A four-state model of the dipole moment μ_z of triplet HSAs, bounded by hand

HSAs lies in the yz plane, with z pointing from S to As and H on the +y side. It has S–H = 1.36 Å, S–As = 2.24 Å and ∠HSAs = 96°. Take the Coulomb Hamiltonian Ĥ of 10 electrons (40 more are frozen) in 8 orbitals: 16a′² 17a′² 18a′² 6a″² 19a′¹ 7a″¹ of Hartree–Fock (ROHF) in cc-pVDZ, and the 2 virtual combinations closest to the STO-3G space. A is the dipole moment μ_z, Σqz over all charges q, about the centre of nuclear charge (in D).

Keep only the ROHF determinant Φ and the normalized parts 18a′² → 20a′² of ĤΦ, 18a′ → 20a′ of AΦ and 17a′² → 21a′² of ĤΦ. In that order, rounding defines a finite model. With rows separated by semicolons, the energy above Φ's, in 0.01 Eh, is
H = [0, 9, 0, 10; 9, 79, −3, 0; 0, −3, 46, 0; 10, 0, 0, 127],
and A = 0.843 + 0.1B, with
B = [0, 0, 67, 0; 0, −31, 67, 0; 67, 67, −15, 0; 0, 0, 0, 27].
Enclose ⟨B⟩ in the lowest eigenvector ψ of H, whose eigenvalue is E₀. Bounds are rounded outwards.

The bounds on s² and 2sΔ, and the second proof's energy U, are rounded up before they are used. Widths and the percentage come from the printed numbers.

Without its first row and column, H has Gershgorin discs that start at 79 − 3 = 76, 46 − 3 = 43 and 127. By interlacing, its second eigenvalue is at least β = 43. The discs of B give −149 ≤ B ≤ 119. A trial vector with mean energy U and variance σ² is within an angle of ψ whose sine s obeys s² ≤ σ²/(σ² + (β − U)²). If B has mean b and variance Δ² in it, splitting ψ along and across it gives b − 2sΔ − s²(b + 149) ≤ ⟨B⟩ ≤ b + 2sΔ + s²(119 − b).

Φ itself has U = b = 0, σ² = 9² + 10² = 181 and Δ² = 67² = 4489. So s² ≤ 181/(181 + 43²) ≈ 0.0892, 2sΔ ≤ 40.1, and ⟨B⟩ lies in [−54, 51].

First-order perturbation theory gives (1, −9/79, 0/46, −10/127), and 20 times that rounds to v = (20, −2, 0, −2). Then v·v = 408, Hv = (−38, 22, 6, −54) and Bv = (0, 62, 1206, −54), so U = −696/408 ≈ −1.70588, σ² = 4880/408 − U² ≈ 9.0507, b = −16/408 ≈ −0.039 and Δ² = 1461196/408 − b² ≈ 3581. So s² ≤ 9.0507/(9.0507 + 44.706²) ≈ 0.00451, 2sΔ ≤ 8.04, and ⟨B⟩ lies in [−9, 9].

Correcting each entry but the first by its residual over H_ii − U gives (20, −2 − 18.6/80.7, −6/47.7, −2 + 57.4/128.7), and 5 times that rounds to v = (100, −11, −1, −8). Then v·v = 10186, Hv = (−179, 34, −13, −16) and Bv = (−67, 274, 5978, −216), so U = −18133/10186 ≈ −1.780188, σ² = 33622/10186 − U² ≈ 0.13173, b = −13964/10186 ≈ −1.371 and Δ² = 35862705/10186 − b² ≈ 3519. So s² ≤ 0.13173/(0.13173 + 44.78²) ≈ 6.57×10⁻⁵, 2sΔ ≤ 0.962, and ⟨B⟩ lies in [−2.4, −0.4].

A second proof needs no gap. If H + λB − L is positive, its mean in ψ gives λ⟨B⟩ ≥ L − E₀ ≥ L − U, with U = −1.7801 from the last v. Each L is just under the lowest eigenvalue of H + λB, found numerically, at the best of 12 round λ of each sign. For λ = 0.005 and L = −1.7887 that matrix is [1.7887, 9, 0.335, 10; 9, 80.6337, −2.665, 0; 0.335, −2.665, 47.7137, 0; 10, 0, 0, 128.9237]. Eliminating from the last row up, exactly but shown rounded, leaves [1.01305, 9, 0.335; 9, 80.6337, −2.665; 0.335, −2.665, 47.7137], then [1.0107, 9.01871; 9.01871, 80.48485], and finally 1.0107 − 9.01871²/80.48485 ≈ 0.0001. All pivots are positive, so ⟨B⟩ ≥ (−1.7887 + 1.7801)/0.005 = −1.72.

For λ = −0.005 and L = −1.7783 that matrix is [1.7783, 9, −0.335, 10; 9, 80.9333, −3.335, 0; −0.335, −3.335, 47.8533, 0; 10, 0, 0, 128.6433]. Eliminating from the last row up, exactly but shown rounded, leaves [1.00096, 9, −0.335; 9, 80.9333, −3.335; −0.335, −3.335, 47.8533], then [0.99861, 8.97665; 8.97665, 80.70088], and finally 0.99861 − 8.97665²/80.70088 ≈ 0.0001. All pivots are positive, so ⟨B⟩ ≤ (−1.7783 + 1.7801)/(−0.005) = −0.36.

The second proof's interval is 1.5 times narrower than the first proof's best. Together they put ⟨B⟩ in [−1.72, −0.4], and this model's ⟨A⟩ in [0.671, 0.803] D. Diagonalization (uncertified) gives E₀ = −1.7816, a second eigenvalue of 45.7 against β = 43, and ⟨B⟩ = −1.040, of whose size the width is 127%. With all ³A″ states of these orbitals, ⟨A⟩ would be 0.49; the bounds cover neither the truncation nor the rounding.